# A lower bound that keeps the on-site repulsion, by freezing one spin at a time: 5 electrons in 4 orbitals of the radical C=[C]O

The radical C₂H₃O (SMILES C=[C]O, with its heavy atoms numbered from the left). Bond lengths in Å: C1–H5 1.07. We keep 5 electrons in 4 atom-centred combinations of ROHF/cc-pVDZ orbitals of the doublet, and freeze the other 18. They are 1 = p(O), 2 = sp(C1→H5), 3 = s(H5), 4 = sp(C2). Only the Coulomb integrals (pp|qq) are kept, and the mean field of the others is included in h.

H = Σ h_pq E_pq + ½ Σ (pq|rs) (E_pq E_rs − δ_qr E_ps), where E_pq = a†_p↑ a_q↑ + a†_p↓ a_q↓. It is defined by these rounded integrals, in units of 5 millihartree, with h_pq = h_qp and (pq|rs) = (qp|rs) = (rs|pq). Any others are zero.
h11 = −400, h22 = −343, h33 = −278, h44 = −336, h12 = 2, h13 = −1, h14 = 12, h23 = −82, h24 = −13, h34 = 2
(11|11) = 148, (11|22) = 41, (11|33) = 31, (11|44) = 68, (22|22) = 163, (22|33) = 101, (22|44) = 62, (33|33) = 161, (33|44) = 47, (44|44) = 121

Proved bounds are rounded outwards, gaps and percentages come from the printed bounds, and a number after “at most” is rounded up. Means, estimates and other approximate numbers below are rounded one at a time, so a list of them can miss its exact total in the last digit, and one that shows as zero may just be small.

The aim is to bound the lowest energy E of 5 electrons from below, by an argument whose matrices have only one row for each orbital. Write n1 = E_11, T12 = E_12 + E_21 and so on, and |A|² = A†A.

## A trial state

For an upper bound use a Gutzwiller state ψ. Start from the determinant with these molecular orbitals, given as unnormalized combinations of orbitals 1 to 4:
two electrons in each of (5, 0, 0, −1) and (0, 20, 19, 2)
one up electron in (2, 0, −1, 10)
Expand it in occupations of the original orbitals, and multiply each term by g_p for every doubly occupied p, with g = (1, 0.95, 0.75, 0.8).
Summing exactly over its 20 determinants gives, for the occupations and the main hops,
⟨n1⟩ ≈ 1.97, ⟨n2⟩ ≈ 1.14, ⟨n3⟩ ≈ 0.86, ⟨n4⟩ ≈ 1.02, ⟨T14⟩ ≈ −0.31, ⟨T23⟩ ≈ 1.95, ⟨T24⟩ ≈ 0.18
The one-electron part of H has the mean −1929.789 and the repulsion 669.796, both rounded up, so E ≤ −1259.99.

## Dropping the fluctuations

Measure the charges from round values near their means, δn = n − (2, 1.1, 0.9, 1), and let W = ½ Σ (pp|qq) δn_p δn_q, summed over all p and q. Then
H − W = −1012.81 − 37 n1 − 10.3 n2 + 6.5 n3 − 29 n4 + 2 T12 − T13 + 12 T14 − 82 T23 − 13 T24 + 2 T34
Call the matrix of this one-electron operator F. Its eigenvalues, rounded down and checked exactly, are −85.71, −45.35, −20.24 and 81.48. The Coulomb matrix (pp|qq) is positive definite, so dropping W and filling the lowest levels gives Onsager's bound, E ≥ −1012.81 − 2·85.71 − 2·45.35 − 20.24 = −1295.17.

That is about 35.18 below the upper bound, and ⟨W⟩ in ψ accounts for 27.26 of it, because hopping keeps the charges fluctuating:
⟨δn1²⟩ ≈ 0.03, ⟨δn2²⟩ ≈ 0.41, ⟨δn3²⟩ ≈ 0.41, ⟨δn4²⟩ ≈ 0.03

## How much on-site repulsion can be kept

The next argument can handle on-site terms ½ u_p δn_p², so take as much of them out of W as leaves the rest a sum of squares. Then Σ u_p c_p² can't exceed Σ (pp|qq) c_p c_q for any charges c that add up to zero. The tightest limits from moving one charge between two orbitals, along with the tightest for each orbital, are
u1 + u4 ≤ 133, u2 + u3 ≤ 122, u2 + u4 ≤ 160
W is smallest on a pattern of charges near c = (1, 2, −1, −2), which gives the limit u1 + 4 u2 + u3 + 4 u4 ≤ 563.
Each unit of u_p gains about ½ ⟨δn_p²⟩, and the estimates here use unrounded values. Equal values can go up to about 55.8, for an estimated gain of 24.6. By this estimate, it is better to spend where the fluctuation is largest for its coefficient in these limits. Within the limits from every possible c, we maximize a weighted sum of the √(u_p + ū), where ū is the limit for equal values. We try weighting by the fluctuations, and then by how fast each u_p raises the next argument's bound, and keep the u with the higher bound. Tuning numerically gives
u = (0, 42, 78, 78), with an estimated gain of 26.0.
With these values, the rest of W is smallest on a pattern of charges near c = (−1, −1, 0, 2), which gives the limit u1 + u2 + 4 u4 ≤ 357.
The δn add up to zero, so eliminate δn4 from W′ = W − ½ Σ u_p δn_p² and complete the square in each of the others in turn. The weights are about 28, 0.76 and 0.55, all positive, so W′ ≥ 0, and dropping it leaves a Hubbard model.

## Freezing one spin at a time

Let z_p = n_p − 1 and s_pσ = 2 a†_pσ a_pσ − 1, which is ±1. Then ½ u_p z_p² = Δ_p (1 + s_p↑ s_p↓), with Δ = u/4. Following Langer and Mattis, give half of this interaction to each spin. The up electrons then move in a potential ±Δ_p that the down electrons set:
K↑ = Σ M_pq (a†_p↑ a_q↑ − ½ δ_pq), with M_pq = f_pq + δ_pq Δ_p s_p↓,
and likewise for K↓. Off the diagonal, f = F. On it, f_pp = F_pp − u_p z̄_p − μ − v_p, where z̄ = z − δn is roughly the mean of z, and μ is a chemical potential, which is tuned, and usually puts zero between the filled and empty eigenvalues of f, or near a half-filled one. The terms v_p z_p are held back to cancel ones that the squares will produce, so v is adjusted to match those, both before and after the squares are rounded. Take
Δ = (0, 10.5, 19.5, 19.5)
z̄ = (1, 0.1, −0.1, 0)
μ = −14
v = (0, −1.9, 2.3, −5.5)
Then f has the diagonal (−23, 1.4, 26, −9.5). The constant gains tr F + Σ Δ + ½ Σ u z̄² + μ Σ z, and becomes −1012.81 − 69.8 + 49.5 + 0.6 − 14 = −1046.51. So
H ≥ K↑ + K↓ − 1046.51 − 1.9 z2 + 2.3 z3 − 5.5 z4

For two vectors χ and φ, let C = Σ χ_p a_p↑ and B = Σ (Mφ)_p a_p↑. The s_p↓ commute with every a_q↑, so B†B + BB† is just |Mφ|², and the terms with six fermion operators cancel between these two squares:
|wC + B|² + |wC† − B†|² = w² |χ|² + |Mφ|² + w ([C†, B] + [B†, C])
If the χ and φ run over dual bases, the commutators add up to 4K↑. Since s² = 1, |Mφ|² = φ·Qφ + 2 Σ Δ_p φ_p (fφ)_p s_p↓, where Q = f² + Δ². So, dividing by 4w and adding the two spins,
K↑ + K↓ ≥ −Σ (w |χ|² + φ·Qφ/w)/2 − Σ r_p z_p, with r_p = Δ_p Σ φ_p (fφ)_p/w,
where the unlabelled sums run over the basis, and each member has its own w > 0. Call the first sum the cost. The lower triangle of Q, rounded, is
1: 678
2: −117, 7009
3: −143, −2275, 7785
4: −418, −35, 1087, 788

## Choosing the basis

The simplest choice makes χ = φ each orbital in turn, with w = √Q_pp. The cost is then about 26.0 + 83.7 + 88.2 + 28.1 = 226.0, which would give about −1272.5 if the terms in z still cancelled. That wastes the off-diagonal part of Q. Replacing the basis vector φ⁽ᵏ⁾ by φ⁽ᵏ⁾ − x φ⁽ʲ⁾, and χ⁽ʲ⁾ by χ⁽ʲ⁾ + x χ⁽ᵏ⁾, keeps the bases dual. To second order it is best at x = Q_jk/(w_j (w_j + w_k)), where it gains Q_jk²/(2 w_j w_k (w_j + w_k)). These are the pairs with a Q_jk that is not rounded to zero, or the twelve largest if there are more, worked out from the unrounded Q.

| j, k | x | estimated gain |
| --- | --- | --- |
| 1, 2 | −0.04 | 0.03 |
| 1, 3 | −0.05 | 0.04 |
| 1, 4 | −0.30 | 2.21 |
| 2, 3 | −0.16 | 2.04 |
| 2, 4 | 0.00 | 0.00 |
| 3, 4 | 0.11 | 2.05 |

No basis can bring the cost below the trace of √Q, which is about 218.9. That is reached when Σ w χχᵀ = √Q, so take the χ from completing squares in √Q, which to first order gives the x above. We choose the basis before the last adjustment of v, and so with a Q slightly different from the one shown. The dual vectors φ form a triangular matrix. Round it to one decimal, move entries below its diagonal by 0.1 where that lowers the cost, and drop those that gain almost nothing. The χ are then the exact duals of the φ, and are shown rounded. Each w is near √(φ·Qφ/|χ|²), and each cost (w |χ|² + φ·Qφ/w)/2 is rounded up.

| φ | χ | φ·Qφ | w | cost |
| --- | --- | --- | --- | --- |
| (1, 0, 0, 0) | (1, 0, 0, −0.3) | 678 | 25 | 27.19 |
| (0, 1, 0, 0) | (0, 1, −0.2, −0.02) | 7009 | 82 | 85.4 |
| (0, 0.2, 1, 0) | (0, 0, 1, 0.1) | 7156 | 84 | 85.02 |
| (0.3, 0, −0.1, 1) | (0, 0, 0, 1) | 466.8 | 22 | 21.61 |

They give r ≈ (0.00, −1.86, 2.31, −5.41). Since |z_p| ≤ 1, what is left of Σ (v_p − r_p) z_p is at least −0.14. Hence
E ≥ −1046.51 − 27.19 − 85.4 − 85.02 − 21.61 − 0.14 = −1265.87
which closes 83% of the gap between Onsager's bound and the upper bound.

## Where the slack is

The lower bound is at most 5.88 below the upper bound. Evaluating each nonnegative part in ψ shows where that slack lies.

| part | slack |
| --- | --- |
| W′, the repulsion that was dropped | 1.26 |
| the squares of the first row | 1.70 |
| the squares of the second row | 0.39 |
| the squares of the third row | 0.47 |
| the squares of the fourth row | 1.91 |
| rounding, and the leftover terms in z | 0.15 |

## Result

So −1265.87 ≤ E ≤ −1259.99 is proved for this Hamiltonian. The window is 5.88 wide (about 29 millihartree). Diagonalizing in floating point gives E ≈ −1260.20, which isn't part of the proof.

# The same method for 5 electrons in 4 orbitals of the radical C=[C]O with its C1–H5 bond stretched to 1.25 Å

The radical C₂H₃O (SMILES C=[C]O, with its heavy atoms numbered from the left), with its C1–H5 bond stretched from 1.07 to 1.25 Å. We keep 5 electrons in 4 atom-centred combinations of ROHF/cc-pVDZ orbitals of the doublet, and freeze the other 18. They are 1 = p(O), 2 = sp(C1→H5), 3 = s(H5), 4 = sp(C2). Only the Coulomb integrals (pp|qq) are kept, and the mean field of the others is included in h.

H = Σ h_pq E_pq + ½ Σ (pq|rs) (E_pq E_rs − δ_qr E_ps), where E_pq = a†_p↑ a_q↑ + a†_p↓ a_q↓. It is defined by these rounded integrals, in units of 5 millihartree, with h_pq = h_qp and (pq|rs) = (qp|rs) = (rs|pq). Any others are zero.
h11 = −399, h22 = −334, h33 = −276, h44 = −334, h12 = 2, h14 = 12, h23 = −63, h24 = −14, h34 = 2
(11|11) = 148, (11|22) = 41, (11|33) = 30, (11|44) = 68, (22|22) = 156, (22|33) = 92, (22|44) = 62, (33|33) = 153, (33|44) = 45, (44|44) = 122

The aim is to bound the lowest energy E of 5 electrons from below, by an argument whose matrices have only one row for each orbital.

## A trial state

For an upper bound use a Gutzwiller state ψ. Start from the determinant with these molecular orbitals, given as unnormalized combinations of orbitals 1 to 4:
two electrons in each of (20, 0, 1, −4) and (0, 19, 20, 3)
one up electron in (4, 0, −3, 20)
Expand it in occupations of the original orbitals, and multiply each term by g_p for every doubly occupied p, with g = (1, 0.95, 0.65, 0.75).
Summing exactly over its 24 determinants gives, for the occupations and the main hops,
⟨n1⟩ ≈ 1.98, ⟨n2⟩ ≈ 1.10, ⟨n3⟩ ≈ 0.90, ⟨n4⟩ ≈ 1.02, ⟨T14⟩ ≈ −0.29, ⟨T23⟩ ≈ 1.92, ⟨T24⟩ ≈ 0.26
The one-electron part of H has the mean −1874.13 and the repulsion 654.43, both rounded up, so E ≤ −1219.70.

## Dropping the fluctuations

Measure the charges from round values near their means, δn = n − (2, 1.1, 0.9, 1), and let W = ½ Σ (pp|qq) δn_p δn_q, summed over all p and q. Then
H − W = −993.325 − 36.9 n1 − 13.6 n2 − 8.6 n3 − 28.3 n4 + 2 T12 + 12 T14 − 63 T23 − 14 T24 + 2 T34
Its eigenvalues, rounded down and checked exactly, are −76.15, −44.66, −20.08 and 53.47. The Coulomb matrix (pp|qq) is positive definite, so dropping W and filling the lowest levels gives Onsager's bound, E ≥ −993.325 − 2·76.15 − 2·44.66 − 20.08 = −1255.025.

That is about 35.33 below the upper bound, and ⟨W⟩ in ψ accounts for 26.32 of it, because hopping keeps the charges fluctuating:
⟨δn1²⟩ ≈ 0.02, ⟨δn2²⟩ ≈ 0.38, ⟨δn3²⟩ ≈ 0.38, ⟨δn4²⟩ ≈ 0.04

## How much on-site repulsion can be kept

The next argument can handle on-site terms ½ u_p δn_p², so take as much of them out of W as leaves the rest a sum of squares. Then Σ u_p c_p² can't exceed Σ (pp|qq) c_p c_q for any charges c that add up to zero. The tightest limits from moving one charge between two orbitals, along with the tightest for each orbital, are
u1 + u4 ≤ 134, u2 + u3 ≤ 125, u2 + u4 ≤ 154
W is smallest on a pattern of charges near c = (−1, −2, 1, 2), which gives the limit u1 + 4 u2 + u3 + 4 u4 ≤ 561.
Equal values can go up to about 55.8, for an estimated gain of 23.1. Tuning numerically gives
u = (52, 46, 76, 50), with an estimated gain of 24.9.
The δn add up to zero, so eliminate δn4 from W′ = W − ½ Σ u_p δn_p² and complete the square in each of the others in turn. The weights are about 16, 24 and 0.89, all positive, so W′ ≥ 0, and dropping it leaves a Hubbard model.

## Freezing one spin at a time

Take
Δ = (13, 11.5, 19, 12.5)
z̄ = (1, 0.1, −0.1, 0)
μ = −21
v = (−12.5, −1.5, 2, −2.5)
Then f has the diagonal (−55.4, 4.3, 18, −4.8). The constant gains tr F + Σ Δ + ½ Σ u z̄² + μ Σ z, and becomes −993.325 − 87.4 + 56 + 26.61 − 21 = −1019.115. So
H ≥ K↑ + K↓ − 1019.115 − 12.5 z1 − 1.5 z2 + 2 z3 − 2.5 z4

The lower triangle of Q, rounded, is
1: 3386
2: −270, 4320
3: −102, −1433, 4658
4: −750, −95, 908, 523

## Choosing the basis

The simplest choice makes χ = φ each orbital in turn, with w = √Q_pp. The cost is then about 58.2 + 65.7 + 68.2 + 22.9 = 215.0, which would give about −1234.1 if the terms in z still cancelled. That wastes the off-diagonal part of Q. These are the pairs with a Q_jk that is not rounded to zero, or the twelve largest if there are more, worked out from the unrounded Q.

| j, k | x | estimated gain |
| --- | --- | --- |
| 1, 2 | −0.04 | 0.08 |
| 1, 3 | −0.01 | 0.01 |
| 1, 4 | −0.16 | 2.61 |
| 2, 3 | −0.16 | 1.71 |
| 2, 4 | −0.02 | 0.03 |
| 3, 4 | 0.15 | 2.90 |

No basis can bring the cost below the trace of √Q, which is about 206.1. That is reached when Σ w χχᵀ = √Q, so take the χ from completing squares in √Q, which to first order gives the x above.

| φ | χ | φ·Qφ | w | cost |
| --- | --- | --- | --- | --- |
| (1, 0, 0, 0) | (1, 0, 0, −0.2) | 3386 | 57 | 59.35 |
| (0, 1, 0, 0) | (0, 1, −0.2, −0.04) | 4319.7 | 64 | 67.08 |
| (0, 0.2, 1, 0) | (0, 0, 1, 0.2) | 4258 | 64 | 66.55 |
| (0.2, 0, −0.2, 1) | (0, 0, 0, 1) | 189.7 | 14 | 13.78 |

They give r ≈ (−12.46, −1.46, 2.04, −2.50). Since |z_p| ≤ 1, what is left of Σ (v_p − r_p) z_p is at least −0.12. Hence
E ≥ −1019.115 − 59.35 − 67.08 − 66.55 − 13.78 − 0.12 = −1225.995
which closes 82% of the gap between Onsager's bound and the upper bound.

## Where the slack is

The lower bound is at most 6.30 below the upper bound.

| part | slack |
| --- | --- |
| W′, the repulsion that was dropped | 1.47 |
| the squares of the first row | 2.15 |
| the squares of the second row | 0.43 |
| the squares of the third row | 0.52 |
| the squares of the fourth row | 1.62 |
| rounding, and the leftover terms in z | 0.10 |
| rounding of the total and of the rows above | 0.01 |

## Result

So, rounding outwards, −1226.00 ≤ E ≤ −1219.70 is proved for this Hamiltonian. The window is 6.30 wide (about 32 millihartree). Diagonalizing in floating point gives E ≈ −1219.81, which isn't part of the proof.

# The same method for 5 electrons in 4 orbitals of the radical C=[C]O with its C1–H5 bond stretched to 1.75 Å

The radical C₂H₃O (SMILES C=[C]O, with its heavy atoms numbered from the left), with its C1–H5 bond stretched from 1.07 to 1.75 Å. We keep 5 electrons in 4 atom-centred combinations of ROHF/cc-pVDZ orbitals of the doublet, and freeze the other 18. They are 1 = p(O), 2 = sp(C1→H5), 3 = s(H5), 4 = sp(C2). Only the Coulomb integrals (pp|qq) are kept, and the mean field of the others is included in h.

H = Σ h_pq E_pq + ½ Σ (pq|rs) (E_pq E_rs − δ_qr E_ps), where E_pq = a†_p↑ a_q↑ + a†_p↓ a_q↓. It is defined by these rounded integrals, in units of 5 millihartree, with h_pq = h_qp and (pq|rs) = (qp|rs) = (rs|pq). Any others are zero.
h11 = −397, h22 = −308, h33 = −257, h44 = −329, h12 = 2, h14 = 12, h23 = −32, h24 = −15, h34 = 2
(11|11) = 149, (11|22) = 40, (11|33) = 27, (11|44) = 68, (22|22) = 138, (22|33) = 71, (22|44) = 61, (33|33) = 134, (33|44) = 39, (44|44) = 123

The aim is to bound the lowest energy E of 5 electrons from below, by an argument whose matrices have only one row for each orbital.

## A trial state

For an upper bound use a Gutzwiller state ψ. Start from the determinant with these molecular orbitals, given as unnormalized combinations of orbitals 1 to 4:
two electrons in each of (20, 0, 1, −5) and (0, 7, 10, 2)
one up electron in (6, 1, −5, 20)
Expand it in occupations of the original orbitals, and multiply each term by g_p for every doubly occupied p, with g = (1, 0.9, 0.4, 0.55).
Summing exactly over its 24 determinants gives, for the occupations and the main hops,
⟨n1⟩ ≈ 1.98, ⟨n2⟩ ≈ 1.01, ⟨n3⟩ ≈ 0.99, ⟨n4⟩ ≈ 1.01, ⟨T14⟩ ≈ −0.28, ⟨T23⟩ ≈ 1.73, ⟨T24⟩ ≈ 0.38
The one-electron part of H has the mean −1751.30 and the repulsion 609.42, both rounded up, so E ≤ −1141.88.

## Dropping the fluctuations

Measure the charges from round values near their means, δn = n − (2, 1, 1, 1), and let W = ½ Σ (pp|qq) δn_p δn_q, summed over all p and q. Then
H − W = −936.5 − 38.5 n1 − 27 n2 − 26 n3 − 31.5 n4 + 2 T12 + 12 T14 − 32 T23 − 15 T24 + 2 T34
Its eigenvalues, rounded down and checked exactly, are −62.91, −45.54, −23.8 and 9.22. The Coulomb matrix (pp|qq) is positive definite, so dropping W and filling the lowest levels gives Onsager's bound, E ≥ −936.5 − 2·62.91 − 2·45.54 − 23.8 = −1177.2.

That is about 35.32 below the upper bound, and ⟨W⟩ in ψ accounts for 20.42 of it, because hopping keeps the charges fluctuating:
⟨δn1²⟩ ≈ 0.02, ⟨δn2²⟩ ≈ 0.28, ⟨δn3²⟩ ≈ 0.27, ⟨δn4²⟩ ≈ 0.05

## How much on-site repulsion can be kept

The next argument can handle on-site terms ½ u_p δn_p², so take as much of them out of W as leaves the rest a sum of squares. Then Σ u_p c_p² can't exceed Σ (pp|qq) c_p c_q for any charges c that add up to zero. The tightest limits from moving one charge between two orbitals, along with the tightest for each orbital, are
u1 + u4 ≤ 136, u2 + u3 ≤ 130, u2 + u4 ≤ 139
W is smallest on a pattern of charges near c = (−1, −2, 1, 2), which gives the limit u1 + 4 u2 + u3 + 4 u4 ≤ 545.
Equal values can go up to about 54.5, for an estimated gain of 16.7. Tuning numerically gives
u = (28, 38, 86, 64), with an estimated gain of 18.6.
With these values, the rest of W is smallest on a pattern of charges near c = (1, 3, −2, −2), which gives the limit u1 + 9 u2 + 4 u3 + 4 u4 ≤ 1007.
The δn add up to zero, so eliminate δn4 from W′ = W − ½ Σ u_p δn_p² and complete the square in each of the others in turn. The weights are about 22, 8.3 and 2.1, all positive, so W′ ≥ 0, and dropping it leaves a Hubbard model.

## Freezing one spin at a time

Take
Δ = (7, 9.5, 21.5, 16)
z̄ = (1, 0, 0, 0)
μ = −25
v = (−6.3, −0.4, −0.7, −2.1)
Then f has the diagonal (−35.2, −1.6, −0.3, −4.4). The constant gains tr F + Σ Δ + ½ Σ u z̄² + μ Σ z, and becomes −936.5 − 123 + 54 + 14 − 25 = −1016.5. So
H ≥ K↑ + K↓ − 1016.5 − 6.3 z1 − 0.4 z2 − 0.7 z3 − 2.1 z4

The lower triangle of Q, rounded, is
1: 1436
2: −254, 1346
3: −40, 31, 1490
4: −505, 50, 471, 648

## Choosing the basis

The simplest choice makes χ = φ each orbital in turn, with w = √Q_pp. The cost is then about 37.9 + 36.7 + 38.6 + 25.5 = 138.7, which would give about −1155.2 if the terms in z still cancelled. That wastes the off-diagonal part of Q. These are the pairs with a Q_jk that is not rounded to zero, or the twelve largest if there are more, worked out from the unrounded Q.

| j, k | x | estimated gain |
| --- | --- | --- |
| 1, 2 | −0.09 | 0.31 |
| 1, 3 | −0.01 | 0.01 |
| 1, 4 | −0.21 | 2.09 |
| 2, 3 | 0.01 | 0.00 |
| 2, 4 | 0.02 | 0.02 |
| 3, 4 | 0.19 | 1.76 |

No basis can bring the cost below the trace of √Q, which is about 133.8. That is reached when Σ w χχᵀ = √Q, so take the χ from completing squares in √Q, which to first order gives the x above.

| φ | χ | φ·Qφ | w | cost |
| --- | --- | --- | --- | --- |
| (1, 0, 0, 0) | (1, −0.1, 0, −0.2) | 1436 | 37 | 38.84 |
| (0.1, 1, 0, 0) | (0, 1, 0, 0) | 1309 | 36 | 36.19 |
| (0, 0, 1, 0) | (0, 0, 1, 0.2) | 1490 | 38 | 39.37 |
| (0.2, 0, −0.2, 1) | (0, 0, 0, 1) | 378.3 | 19 | 19.46 |

They give r ≈ (−6.324, −0.369, −0.636, −2.021). Since |z_p| ≤ 1, what is left of Σ (v_p − r_p) z_p is at least −0.2. Hence
E ≥ −1016.5 − 38.84 − 36.19 − 39.37 − 19.46 − 0.2 = −1150.56
which closes 75% of the gap between Onsager's bound and the upper bound.

## Where the slack is

The lower bound is at most 8.68 below the upper bound.

| part | slack |
| --- | --- |
| W′, the repulsion that was dropped | 1.84 |
| the squares of the first row | 1.78 |
| the squares of the second row | 1.60 |
| the squares of the third row | 0.32 |
| the squares of the fourth row | 2.88 |
| rounding, and the leftover terms in z | 0.24 |
| rounding of the total and of the rows above | 0.02 |

## Result

So −1150.56 ≤ E ≤ −1141.88 is proved for this Hamiltonian. The window is 8.68 wide (about 43 millihartree). Diagonalizing in floating point gives E ≈ −1142.05, which isn't part of the proof.